A particle in a nonomino with one partition

· A B · ·
· C D E F
G H I · ·

A to I are unit squares. A wall of zero thickness stands between A and B. Bound the lowest eigenvalue λ of the continuum −∇² in the lettered region, with ψ = 0 on its walls. Where is the coarse lower bound's slack?

Bounds are rounded outwards (lower ones down, upper ones up). Gaps come from the printed bounds.

Enlarging the region lowers λ, so the enclosing 5×3 box gives λ ≥ π²(1/25 + 1/9) ≥ 1.491. Rounding it into a disc of the same area 9 also lowers it (Faber–Krahn), so λ ≥ 2.4048²π/9 ≥ 2.018. Along a wall-to-wall chord of length ℓ, the kinetic energy is at least π²/ℓ² per unit probability. Summed over the axis-parallel chords through a point, 1/ℓ² is 1/16 + 1/9 = 25/144 in C and D; 1/9 + 1/9 = 2/9 in H and I; 1/16 + 1 = 17/16 in E and F; 1/9 + 1 = 10/9 in A, B and G. So λ ≥ 25π²/144 ≥ 1.713.

The inscribed 2×2 rectangle CDHI gives λ ≤ π²/2 ≤ 4.935. A better trial state mixes the normalized ground states of four rectangles, each extended by zero: u₁ on CDHI (2×2, level 4.935), u₂ on CDEF (4×1, level 10.49), u₃ on ACH (1×3, level 10.97) and u₄ on BDI (1×3, level 10.97). Where they overlap, (∫uᵢuⱼ, ∫∇uᵢ·∇uⱼ) is (0.360, 1.12) for u₁u₂; (0.486, 1.74) for u₁u₃ and u₁u₄; (0.171, 0.295) for u₂u₃; (0.415, 0.712) for u₂u₄. These are rounded to the safe side, and ψ = 20u₁ + 3u₂ + 2u₃ + 2u₄ has ∫ψ² ≥ 544.992 and ∫|∇ψ|² ≤ 2581.054, so λ ≤ 4.736.

Hersch's method gives each shared edge its own number p, and adds p∫ψ² over that edge to the energy on one side and −p∫ψ² on the other, which changes nothing in total. Each square then separates into intervals with these Robin coefficients at their ends (∞ at walls), and λ is at least the lowest square's level. The table gives each interval's two coefficients and its ground state, with rounded constants and coordinates measured within the square, and adds up the exact levels, each rounded down.

square | x ends: ground state | y ends: ground state | level ≥
A | (∞, ∞): sin(πx) | (−2.5, ∞): sinh(2.46(1−y)) | 9.86 − 6.08 = 3.78
B | (∞, ∞): sin(πx) | (−2.5, ∞): sinh(2.46(1−y)) | 9.86 − 6.08 = 3.78
C | (∞, −0.1): sin(1.50x) | (0, 2.5): cos(1.14y) | 2.26 + 1.30 = 3.56
D | (0.1, 2.5): sin(1.20(1−x) + 0.45) | (0.6, 2.5): sin(1.44(1−y) + 0.52) | 1.45 + 2.07 = 3.52
E | (−2.5, 2.5): exp(−2.5x) | (∞, ∞): sin(πy) | −6.25 + 9.86 = 3.61
F | (−2.5, ∞): sinh(2.46(1−x)) | (∞, ∞): sin(πy) | −6.08 + 9.86 = 3.78
G | (∞, −2.5): sinh(2.46x) | (∞, ∞): sin(πy) | −6.08 + 9.86 = 3.78
H | (2.5, −0.1): sin(1.07x + 0.41) | (∞, 0): sin(πy/2) | 1.15 + 2.46 = 3.61
I | (0.1, ∞): sin(1.63(1−x)) | (∞, −0.6): sin(1.05y) | 2.66 + 1.10 = 3.76

Hence λ ≥ 3.52, set by D. Subdividing tightens this. Each row below uses the optimal p on its grid for the lower bound, and Rayleigh–Ritz with piecewise biquadratic functions for the upper one. Graded parts grow as 1:3:5:… from both ends.

parts per side | numbers p | functions | lower | upper | gap/upper | time
1 | 9 | 19 | 3.60 | 4.12 | 13% | 6 ms
2 equal | 54 | 109 | 3.68 | 4.04 | 8.9% | 10 ms
4 equal | 252 | 505 | 3.80 | 4.00 | 5.0% | 30 ms
8 equal | 1080 | 2161 | 3.878 | 3.974 | 2.4% | 0.1 s
8 graded | 1080 | 2161 | 3.920 | 3.962 | 1.1% | 0.1 s
16 graded | 4464 | 8929 | 3.945 | 3.959 | 0.35% | 0.5 s

The certificate's 3.52 closes 77% of the gap between Faber–Krahn's 2.018 and the upper bound 3.959.

With undivided squares, the best p makes all 9 levels equal, and their Lagrange multipliers act as probabilities. On the best trial state the 9 inequalities have a total slack of 3.959 − 3.60 ≈ 0.36. The shares, uncertified, are:

square | multiplier | trial probability | slack
D | 36.1% | 34.1% | 44.6%
C | 24.7% | 25.3% | 18.4%
H | 18.2% | 19.2% | 16.0%
I | 14.9% | 17.4% | 4.4%
B | 2.2% | 1.4% | 5.8%
E | 1.9% | 1.3% | 2.7%
A | 1.2% | 0.8% | 6.0%
G | 0.8% | 0.5% | 2.1%
F | <0.1% | <0.1% | <0.1%